A particle in a convex hexagon

The vertices are A(0, 0), B(4, 0), C(7, 1), D(3, 3), E(1, 3) and F(0, 2). Bound the lowest eigenvalue λ of the continuum −∇² with hard walls.

Bounds are rounded outwards (lower ones down, upper ones up), and mean energies are rounded up. Gaps and errors come from the printed bounds.

Each side has a linear function d that vanishes on it, and a point's distance from it is d/|∇d|.

side | function | length | value at (2, 3/2) | length/distance
AB | d₁ = y | 4 | 3/2 | 8/3
BC | d₂ = 3y + 4 − x | √10 | 13/2 | 20/13
CD | d₃ = 9 − x − 2y | 2√5 | 4 | 5/2
DE | d₄ = 3 − y | 2 | 3/2 | 4/3
EF | d₅ = x + 2 − y | √2 | 5/2 | 4/5
FA | d₆ = x | 2 | 2 | 1

The area is S = 15, the perimeter P = 17.049, and the last column adds up to Q = 9.8385. As d₁ + d₄ = 3, the inradius is R ≤ 3/(1 + 1) ≤ 1.500. With j = 2.4048255… the first zero of J₀, the classical inequalities for convex regions give:

name | inequality | bound
Hersch | λ ≥ (π/2R)² | 1.096
Makai | λ ≥ (πP/4S)² | 0.7968
Faber–Krahn | λ ≥ πj²/S | 1.211
Pólya–Szegő | λ ≤ j²Q/2S | 1.897
Pólya | λ ≤ (πP/2S)² | 3.188

Next, |∇ψ|² = (∂yψ)² + (∂xψ)². The longest chords in these directions are 3×(0, 1) (between E and (1, 0)) and 7×(1, 0) (between C and (0, 1)). On a chord t×v, the squared derivative along v costs at least π²/t², so λ ≥ π²(1/9 + 1/49) ≥ 1.298.

Barta's bound is the infimum of −∇²φ/φ for a positive φ. With φ = d₁ d₃^0.6 d₄^0.4 d₅^0.3 d₆^0.6 that ratio is

1.2/d₃² + 0.24/d₄² + 0.42/d₅² + 0.24/d₆² + 2.4/(d₁d₃) + 0.8/(d₁d₄) + 0.6/(d₁d₅) − 0.96/(d₃d₄) − 0.36/(d₃d₅) + 0.72/(d₃d₆) − 0.24/(d₄d₅) − 0.36/(d₅d₆).

Exact Bernstein coefficients on 12 triangles show it to be at least 0.971. At (2, 1.7), where d = (1.7, 7.1, 3.6, 1.3, 2.3, 2), it is 0.9745. This bound is below Faber–Krahn's.

Crouzeix–Raviart elements prove λ₂ ≥ 2.81, so Temple's bound is mean − variance/(2.81 − mean). The trial states are d₁d₂d₃d₄d₅d₆ times a polynomial. The mean energy and variance below belong to the polynomial that is best for Temple, and Rayleigh's upper bound has its own.

degree | terms | mean | variance | Temple | Rayleigh | gap/Rayleigh | time
0 | 1 | 2.042 | 3.92 | no bound | 2.042 | – | 7 ms
1 | 3 | 1.751 | 1.94 | no bound | 1.745 | – | 8 ms
2 | 6 | 1.714 | 1.467 | 0.375 | 1.640 | 77% | 10 ms
4 | 15 | 1.692 | 1.097 | 0.710 | 1.605 | 56% | 20 ms
6 | 28 | 1.706 | 0.8192 | 0.963 | 1.597 | 40% | 30 ms
8 | 45 | 1.7187 | 0.6764 | 1.098 | 1.5936 | 31% | 50 ms

Lehmann–Goerisch with 731 quintic finite-element functions gives 1.590548 ≤ λ ≤ 1.590552. Measured from the latter, Temple's error at degree 8 is about 160 times Rayleigh's. At B, with 161.6°, ψ grows as r^1.11, but these polynomials as r².